Rabi-coupled bosons on the star lattice at filling 1

Each site of the infinite star lattice (the 3.12.12 tiling, whose triangles are joined by link bonds) holds any number of bosons a and b, with n = n_a + n_b. A site has 2 triangle bonds and 1 link bond.
H = −Σ_triangle K_ij − ¼ Σ_link K_ij + Σ u_i, with K_ij = a_i†a_j + b_i†b_j + h.c. and u = 8n_a(n_a − 1) + 8n_b(n_b − 1) − (2/3)(a†b + b†a).
Bound e, the lowest energy per site at mean density ⟨n⟩ = 1.

Bounds and percentage ranges are rounded outwards (lower ends down, upper ends up), and the tail's coefficients down. Gaps and other percentages come from the printed numbers.

Anderson's bound writes H as a sum of overlapping cluster Hamiltonians h, each at least its lowest level. Single bonds need no chemical potential here. Each h conserves N = Σ n, so small N can be diagonalized (levels at or near the minimum are rounded down, to certified floors). For the tail of large N, h is bounded by a sum of one-site floors, since ±K_ij ≤ n_i + n_j, and minimizing over the composition, with a†b + b†a ≤ n, gives u ≥ 4n² − (26/3)n.
A triangle bond has h = −K₁₂ + (4/9)(u₁ + u₂). On |b, b⟩, |a, b⟩, |a, a⟩, |b², 0⟩, |ab, 0⟩, |a², 0⟩ (symmetrized) it is [0, −(8/27)√2, 0, −2, 0, 0; −(8/27)√2, 0, −(8/27)√2, 0, −2, 0; 0, −(8/27)√2, 0, 0, 0, −2; −2, 0, 0, 64/9, −(8/27)√2, 0; 0, −2, 0, −(8/27)√2, 0, −(8/27)√2; 0, 0, −2, 0, −(8/27)√2, 64/9]. For N = 0…4 the lowest levels are 0, −1.296, −2.1696, −2.01, −1.188. For whole n the floor is (16/9)n² − (131/27)n ≥ 5n − 122/9 on each end, so h ≥ 5N − 244/9, which is at least −2.1112 from N = 5 on.
A link bond has 1/4 times the h of a triangle bond.
So e ≥ −2.1696 + 1/2 × (−0.5424) ≥ −2.441.

For the star of bonds around a site, let h be 0.58u + 0.36n at the centre, plus the mean of 0.39u + 0.35n − K over its 2 triangle neighbours, plus 0.03u + 0.06n − 0.125K for its link neighbour. For N = 0…7 the lowest levels are 0, −0.71, −1.132, −1.27, −1.2807, −1.216, −1.036, −0.647, and none is below −0.142 from there to N = 12. For whole n the floor is 2.32n² − (139/24)n ≥ n − 4.4717 on the centre, 0.78n² − 2.015n ≥ n − 2.91 on each of 2 tips and 0.12n² − 0.325n ≥ n − 3.63 on one tip, so h ≥ N − 13.9217, which is at least −0.9217 from N = 13 on. The stars add up to H with u replaced by u + 0.77n, so e ≥ −0.77 − 1.2807 ≥ −2.051.

Trial states bound e from above. The best Gutzwiller product of one-site states that was found has probabilities P(0), P(1), … ≈ 0.230, 0.545, 0.220, 0.005, <0.001, … with |⟨a⟩| = 0.58 and |⟨b⟩| = 0.58. From its unrounded amplitudes, on-site energy −0.2336 and hopping −1.5245 give e ≤ −1.758. Products of clusters of 2 sites, holding 1/3 of the triangle bonds and 1/3 of the link bonds, give −1.799. Those of 3 sites, holding all the triangle bonds, give −1.951.

In the table, a cluster's bonds first have equal weights within a class, each with its share of its ends. Then each u, n and bond gets its own weight. The chemical potential is optimized for every entry. Sectors up to the listed N (lower for a row's smaller clusters) are certified one by one, on symmetric states, which hold the lowest level by Perron–Frobenius. A star's rim is the bonds among its tips. Gaps from the reweighted bounds to −1.951 are relative to T = 1.71, the size of the hopping energy in the cluster product.
clusters | sites | N ≤ | states in the largest sector | e ≥ (equal) | e ≥ (reweighted) | gap | seconds
bonds | 2, 2 | 18 | 670 | −2.441 | −2.441 | 29% | 0.7
pairs of adjacent bonds of one class + link bonds | 3, 2 | 8 | 671 | −2.170 | −2.166 | 13% | 0.3
triangles + link bonds | 3, 2 | 8 | 242 | −2.145 | −2.145 | 11% | 0.1
stars | 4 | 13 | 40188 | −2.055 | −2.051 | 5.8% | 10
stars with their rims | 4 | 13 | 40188 | −2.038 | −2.034 | 4.9% | 12

Once averaged over the lattice's symmetries, a state has the same ⟨n⟩, ⟨u⟩ and ⟨K⟩ throughout each class, and reweighting exploits that. The optimum of the equally weighted stars with their rims has these uncertified averages:
part | averages | its best share of the class's u or K
α: 1 site of degree 3 | ⟨n⟩ = 0.99, ⟨u⟩ = −0.24 | 0.41
β: 2 sites of degree 2 | ⟨n⟩ = 1.00, ⟨u⟩ = −0.25 | 0.56
γ: 1 site of degree 1 | ⟨n⟩ = 1.00, ⟨u⟩ = −0.40 | 0.03
2 triangle bonds α–β | ⟨K⟩ = 1.60 | 0.74
1 link bond α–γ | ⟨K⟩ = 1.38 | 1.00
1 triangle bond β–β | ⟨K⟩ = 1.64 | 0.26
After reweighting, ⟨u⟩ = −0.25 on sites, ⟨K⟩ = 1.61 on triangle bonds and ⟨K⟩ = 1.43 on link bonds. Leaving the weights of n, of u or of the bonds unoptimized gives −2.034, −2.038 or −2.036. With all weights free, also making equivalent sites agree on every P(n) up to n = 4 gives −2.024. At the reweighted optimum (−2.034) the 4-site cluster has N = 4, and P(n) ≈ 0.222, 0.559, 0.215, 0.004, <0.001, … on a site of degree 3, against 0.221, 0.562, 0.213, 0.004, <0.001, … in the cluster product. Thus −2.024 ≤ e ≤ −1.951, and the Gutzwiller bound is too high by 11% to 16% of T.

With the hopping scaled by s, using reweighted triangles + link bonds:
s | e ≥ | Gutzwiller e ≤
1/4 | −0.856 | −0.748
1/2 | −1.244 | −1.045
3/4 | −1.683 | −1.388
5/4 | −2.623 | −2.149
3/2 | −3.110 | −2.559
2 | −4.108 | −3.426
As e is concave in s, the true hopping energy at s = 1 is at least (−4.108 + 1.951)/1 = −2.157 and at most (−1.951 + 0.856)/0.75 = −1.46.